Glauber dynamics of the Ising model with mixed couplings in a field on the stack of honeycomb layers

Every site of the stack of honeycomb layers (each site has 3 in-plane bonds and 2 interlayer bonds) has a spin + or −. A configuration's weight has a factor 3/4 per in-plane bond with equal spins, 5/3 per interlayer bond with equal spins and 2 per +. At rate 1 each site is redrawn given the rest. Bound the generator's least nonzero decay rate Δ, for all large periodic systems whose sides are multiples of 6 cells.

All bounds and ranges are rounded outwards (lower limits down, upper ones up). The percentage width comes from the printed bounds.

Dobrushin's bound. A one-site difference between two coupled copies heals at rate 1. It spreads to a neighbour no faster than its influence, the total variation by which it changes that neighbour's law. So Δ ≥ 1 − Σ influence. Throughout, outside neighbours are treated as independent, even if shared or adjacent, which only adds cases. A site's law, as one neighbour (the partner) changes, with one row for each value of its odds:
other neighbours | odds +:− without the partner | P(+) if the partner is +, − | influence (decimals rounded up)
in-plane bond (largest only):
in-plane ++, interlayer ++ | 25:8 | 75/107, 25/31 | 350/3317
in-plane ++, interlayer +− | 9:8 | 27/59, 3/5 | 42/295
in-plane ++, interlayer −− | 81:200 | 243/1043, 27/77 | 0.1177
in-plane +−, interlayer ++ | 50:9 | 25/31, 200/227 | 525/7037
in-plane +−, interlayer +− | 2:1 | 3/5, 8/11 | 7/55
in-plane +−, interlayer −− | 18:25 | 27/77, 24/49 | 75/539
in-plane −−, interlayer +− | 32:9 | 8/11, 128/155 | 168/1705
in-plane −−, interlayer −− | 32:25 | 24/49, 128/203 | 200/1421
interlayer bond:
in-plane +++, interlayer + | 45:32 | 75/107, 27/59 | 1536/6313
in-plane +++, interlayer − | 81:160 | 27/59, 243/1043 | 0.2247
in-plane ++−, interlayer + | 5:2 | 25/31, 3/5 | 32/155
in-plane ++−, interlayer − | 9:10 | 3/5, 27/77 | 96/385
in-plane +−−, interlayer + | 40:9 | 200/227, 8/11 | 384/2497
in-plane +−−, interlayer − | 8:5 | 8/11, 24/49 | 128/539
in-plane −−−, interlayer + | 640:81 | 3200/3443, 128/155 | 0.1037
in-plane −−−, interlayer − | 128:45 | 128/155, 128/203 | 0.1953
Here 1 − (3·42/295 + 2·96/385) gives Δ ≥ 0.0741.

Pairs. Minus the generator is a sum H of projectors hₓ = 1 − (conditional average over site x), which commute unless adjacent, so H² ≥ H + Σ{h,h′} over bonds. Also {h,h′} ≥ −c(h + h′), with c the two sites' maximal correlation given the rest. The largest distinct values:
bond | their odds without each other | joint weights | c²
in-plane | 9:8, 9:8 | [[81,96], [96,64]] | 4032²/(177·160·177·160) = 1764/87025
interlayer | 9:10, 9:10 | [[81,54], [54,100]] | 5184²/(135·154·135·154) = 9216/148225
So the largest c on each bond equals the largest influence, and this gains nothing on Dobrushin.

The coefficient of h may depend on the other sites, which h leaves alone. An exact check shows {h,h′} + ah + a′h′ ≥ 0 with these a, listed by the site's odds without its partner, for partner +, −:
interlayer bond: 45:32 → 0.262, 0.221; 81:160 → 0.252, 0.283; 640:81 → 0.274, 0.035; 128:45 → 0.261, 0.136; 5:2 → 0.263, 0.146; 9:10 → 0.279, 0.237; 40:9 → 0.264, 0.091; 8:5 → 0.28, 0.185
in-plane bond: 25:8 → 0.096, 0.148; 81:200 → 0.082, 0.131; 50:9 → 0.069, 0.12; 800:81 → 0.046, 0.088; 32:9 → 0.083, 0.172; 32:25 → 0.112, 0.18; 9:8 → 0.113, 0.177; 18:25 → 0.104, 0.165; 2:1 → 0.105, 0.179
Over its bonds, a site's a add up, for example, to 2·0.262 + 3·0.096 = 0.812 amid in-plane +++, interlayer ++; 0.221 + 0.252 + 3·0.113 = 0.812 amid in-plane +++, interlayer +−; 2·0.263 + 0.148 + 2·0.069 = 0.812 amid in-plane ++−, interlayer ++; 0.146 + 0.279 + 0.177 + 2·0.105 = 0.812 amid in-plane ++−, interlayer +−; 2·0.237 + 0.131 + 2·0.104 = 0.813 amid in-plane ++−, interlayer −−; 2·0.264 + 2·0.12 + 0.046 = 0.814 amid in-plane +−−, interlayer ++; 0.091 + 0.28 + 0.083 + 2·0.179 = 0.812 amid in-plane +−−, interlayer +−; 2·0.185 + 0.112 + 2·0.165 = 0.812 amid in-plane +−−, interlayer −−. The largest possible sum is 0.814, so Δ ≥ 0.186.

Clusters. A semidefinite program shares the products in H² among the bonds and the connected sets of k sites, so that each set's Σb{h,h′} + Σah is ≥ 0 for every boundary. Then Δ ≥ 1 − Σa, summed over the sets that contain a site.
k | shapes | boundary cases | Δ ≥ (each a constant) | Δ ≥ (each a depends on the neighbours) | unknowns in the latter | seconds
2 | 2 | 81 | 0.0741 | 0.190 | 34 | 0.09
3 | 3 | 927 | 0.103 | 0.210 | 163 | 3
Without the positive products of non-neighbours, k = 3 gives 0.201.

Upper bound. Δ ≤ ⟨H²⟩/⟨H⟩ for any test function. Take Σεₓuₓ, with u = 1, −1 on +, − and ε changing sign across in-plane bonds only. With dₓ = hₓuₓ, the ratio is 1 + 2Σ_bonds Re(ε*ε′)⟨dd′⟩/Σ_sites |ε|²⟨d²⟩. Each average lies between its extremes over all boundary conditions of a surrounding patch:
patch | ⟨d²⟩ | ⟨dd′⟩ in-plane | ⟨dd′⟩ interlayer | Δ ≤
10 sites (0.03 s) | 0.532 to 0.875 | 0.043 to 0.107 | −0.201 to −0.084 | 0.661
14 sites (0.08 s) | 0.585 to 0.863 | 0.05 to 0.106 | −0.199 to −0.102 | 0.590
20 sites (2 s) | 0.606 to 0.854 | 0.058 to 0.105 | −0.197 to −0.115 | 0.527
Per cell, the last is 1 + (−6·0.058 − 4·0.115)/(2·0.854). So 0.210 ≤ Δ ≤ 0.527, a width of 60% of the upper bound.